A particle on an open chain of six sites with four leads

A particle hops with amplitude −1 along the bonds 1–2, 2–3, 3–4, 4–5, 5–6, and along semi-infinite chains: one at site 1, one at site 2 and two at site 6. The graph's sites have energies ε, and the chains' sites 0. Is the bottom of the spectrum, E₀, a bound state below the band edge −2?
  (a) ε = (2, 1, 1, 2, 0, 0)
  (b) ε = (1, 1, 0, 1, 1, 2)
  (c) ε = (0, 0, 0, 0, 0, 0)
  (d) ε = (1, 0, 0, 1, 1, 2)

Bounds are rounded outwards (lower ones down, upper ones up). Percentages come from the rounded numbers as printed.

(a) No hopping is positive, so for any positive ψ, H minus the ratios Hψ/ψ is a sum of squares. The least ratio is therefore a lower bound, even if ψ is not normalizable. Let ψ change by a factor x with each step out along a chain, where the ratio is then −x − 1/x. With x = 3/4 and ψ = (1, 2, 3, 5, 17, 30), Hψ on the graph is
  2 − 2 − 3/4 = −3/4, 2 − 1 − 3 − 3/2 = −7/2, 3 − 2 − 5 = −4, 10 − 3 − 17 = −10, −5 − 30 = −35, −17 − 45 = −62
The least ratio is −31/15 there and −25/12 outside, so E₀ ≥ −25/12 ≥ −2.0834.

For an upper bound, take x = 3/4 and ψ = (0, 0, 0, 1, 4, 7). A chain at site i has the amplitudes ψᵢx, ψᵢx², …, which add ψᵢ²x²/(1 − x²) to the squared norm and −2ψᵢ²x/(1 − x²) to the energy. Over the chains Σψᵢ² = 98, so ⟨H⟩ = [−2(4 + 28) + 2 − 98·(24/7)]/[66 + 98·(9/7)] = −199/96 ≤ −2.0729. As that is below −2, the particle binds.

Hence −2.0834 ≤ E₀ ≤ −2.0729, a gap of 14% of the trial state's binding energy (2.0729 − 2 = 0.0729). Numerically (uncertified) E₀ ≈ −2.0754, so the lower bound has 76% of the slack.

(b) With x = 1 and ψ = (2, 3, 3, 2, 2, 2), Hψ is
  2 − 3 − 2 = −3, 3 − 2 − 3 − 3 = −5, −3 − 2 = −5, 2 − 3 − 2 = −3, 2 − 2 − 2 = −2, 4 − 2 − 4 = −2
The least ratio is −5/3 there and −2 outside, so E₀ ≥ −2. So nothing binds below the band. Long waves on a chain approach −2, so E₀ = −2.

(c) With x = 2/3 and ψ = (11, 16, 13, 12, 13, 16), Hψ is
  −16 − 22/3 = −70/3, −11 − 13 − 32/3 = −104/3, −16 − 12 = −28, −13 − 13 = −26, −12 − 16 = −28, −13 − 64/3 = −103/3
The least ratio is −13/6 there and −13/6 outside, so E₀ ≥ −13/6 ≥ −2.1667.

For an upper bound, take x = 2/3 and ψ = (3, 5, 4, 4, 4, 5). Over the chains Σψᵢ² = 84, so ⟨H⟩ = [−2(15 + 20 + 16 + 16 + 20) − 84·(12/5)]/[107 + 84·(4/5)] = −1878/871 ≤ −2.1561. As that is below −2, the particle binds.

Hence −2.1667 ≤ E₀ ≤ −2.1561, a gap of 6.8% of the trial state's binding energy (2.1561 − 2 = 0.1561). Numerically E₀ ≈ −2.1585, so the lower bound has 77% of the slack.

(d) With x = 10/11 and ψ = (10, 21, 13, 5, 2, 1), Hψ is
  10 − 21 − 100/11 = −221/11, −10 − 13 − 210/11 = −463/11, −21 − 5 = −26, 5 − 13 − 2 = −10, 2 − 5 − 1 = −4, 2 − 2 − 20/11 = −20/11
The least ratio is −221/110 there and −221/110 outside, so E₀ ≥ −221/110 ≥ −2.0091.

For an upper bound, take x = 10/11 and ψ = (4, 8, 5, 2, 1, 0). Over the chains Σψᵢ² = 80, so ⟨H⟩ = [−2(32 + 40 + 10 + 2) + 16 + 4 + 1 − 80·(220/21)]/[110 + 80·(100/21)] ≤ −2.0064. As that is below −2, the particle binds.

Hence −2.0091 ≤ E₀ ≤ −2.0064, a gap of 42% of the trial state's binding energy (2.0064 − 2 = 0.0064). Numerically E₀ ≈ −2.00791, so the upper bound has 56% of the slack.